Barta bounds for the 5gδ level of ClNa²⁷⁺ at R = 0.5

An electron in ℝ³ has H = −½Δ − 17/r_A − 11/r_B in atomic units, with A and B fixed 0.5 apart. With ξ = (r_A+r_B)/0.5 and η = (r_B−r_A)/0.5, 5gδ is ρ²e^(2iφ)f(ξ)g(η), in cylindrical ρ and φ, where f has no node and g has 2 nodes. We enclose its energy E without any integral.

Bounds are rounded outwards (lower ones down, upper ones up). Gaps come from the printed bounds.

For E = −8p², 2r_Ar_B(H−E) acts on fg as the sum of
X = −(ξ²−1)∂² − 6ξ∂ + p²(ξ²−1) − 14ξ and Y = −(1−η²)∂² + 6η∂ + p²(1−η²) − 3η.
X's lowest eigenvalue α and Y's third β grow with p and cancel at 5gδ, so α + β ≥ 0 at some p proves E ≥ −8p². Barta's inequality, applied between the nodes, keeps them within the ranges of Xf/f and Yg/g for trial functions with the right numbers of nodes. These ratios have poles unless Xf and Yg vanish at the nodes.

From below, take p = 1.42, t = (ξ−1)/(ξ+1) in [0,1), and f = (ξ+1)^(1.93) e^(−1.42ξ)h(t). Then Xf/f has the term (2.84×4.93 − 14)ξ ≥ 0.0012, and the rest is −11.2712 − 7.5849t − [t(1−t)²h″ + (3 − 3.82t − 4.86t²)h′]/h. Put h = exp(∫v dt) with v = 0.84. That makes the rest
−13.7912 − 5.0817t + 5.4936t² − 0.7056t³,
whose turning and end values are −13.7912 at t = 0, −15.0476 at 0.51 and −14.0849 at 1. Adding the ξ term's 0.0012, α ≥ −15.047.
Put g = (η+0.32)(η−0.45)exp(∫v dη) with v = ℓ + (η+0.32)(η−0.45)(−0.01), where ℓ ≈ 0.2977 + 0.2142η has the least degree that makes Yg vanish at −0.32 and 0.45. Then Yg/g = 2.0164 − 3η − 2.0164η² − (1−η²)(0.3050 + 0.1089η + 0.0404η² − 0.0043η³ + 0.0001η⁴) + 6η(0.2992 + 0.2155η − 0.01η²) − (−13.3487 − 1.2865η − 0.8593η² + 0.04η³), the last bracket coming from differentiating the factor (η+0.32)(η−0.45). That is
15.0602 − 0.0274η + 0.4002η² + 0.0132η³ + 0.0403η⁴ − 0.0043η⁵ + 0.0001η⁶,
whose turning and end values are 15.5193 at η = −1, 15.0597 at 0.03 and 15.4823 at 1. So β ≥ 15.059, α + β ≥ 0.012, and E ≥ −8(1.42)² ≥ −16.14. Here and below, coefficients are shown rounded, but each step and value uses the exact ones.

From above, take p = 1.35, and f = (ξ+1)^(2.18) e^(−1.35ξ)h(t). Then Xf/f has the term (2.7×5.18 − 14)ξ ≤ −0.014, and the rest is −12.426 − 9.112t − [t(1−t)²h″ + (3 − 3.04t − 5.36t²)h′]/h. Put h = exp(∫v dt) with v = 1.1. That makes the rest
−15.726 − 6.978t + 8.316t² − 1.21t³,
whose turning and end values are −15.726 at t = 0, −17.295 at 0.47 and −15.598 at 1. Adding the ξ term's −0.014, α ≤ −15.61.
Put g = (η+0.32)(η−0.45)exp(∫v dη) with v ≈ 0.298 + 0.214η, which makes Yg vanish at −0.32 and 0.45. Then Yg/g = 1.823 − 3η − 1.823η² − (1−η²)(0.303 + 0.128η + 0.046η²) + 6η(0.298 + 0.214η) − (−13.351 − 1.247η − 0.857η²)
= 14.871 − 0.095η + 0.576η² + 0.128η³ + 0.046η⁴,
whose turning and end values are 15.460 at η = −1, 14.867 at 0.08 and 15.526 at 1. So β ≤ 15.53, α + β ≤ −0.08, and E ≤ −8(1.35)² ≤ −14.5.

At p = 1.42, α's floor −15.047 becomes −18.86 without the coefficient 0.84. At p = 1.42, β's floor 15.059 becomes 13.08 with the node −0.32 at −0.37, 11.04 with the node −0.32 at −0.27, 10.33 with the node 0.45 at 0.4, 12.67 with the node 0.45 at 0.5 and 15.059 without the coefficient −0.01. Without (ξ+1)^(1.93), Xf/f would fall like −5.48ξ and give no bound.

Tuning p, the nodes and the polynomials in the two exponents, of the listed degrees in t and η, gives these bounds on E. It starts from a fit to the finite-difference results below. The slack is how far the floors lie under α and β at the true p.
degrees | lower | upper | gap/(−E) | slack under α, β | time
0, 2 | −18.6 | −11.8 | 43% | 4, 0.02 | 0.1 s
0, 3 | −18.6 | −11.8 | 43% | 4, 0.002 | 0.1 s
1, 4 | −16.00 | −15.03 | 6.1% | 0.06, 0.0002 | 0.1 s
1, 5 | −16.00 | −15.03 | 6.1% | 0.06, 2×10⁻⁵ | 0.2 s
2, 6 | −15.966 | −15.934 | 0.20% | 0.02, 1×10⁻⁶ | 0.2 s
3, 8 | −15.9551 | −15.9493 | 0.036% | 0.0008, <10⁻⁶ | 0.2 s
4, 10 | −15.95465 | −15.95427 | 0.0024% | 0.0002, <10⁻⁶ | 0.3 s

Finite differences, uncertified, give E ≈ −15.9545 and α = −β ≈ −15.22, with g vanishing at η ≈ −0.318 and 0.448.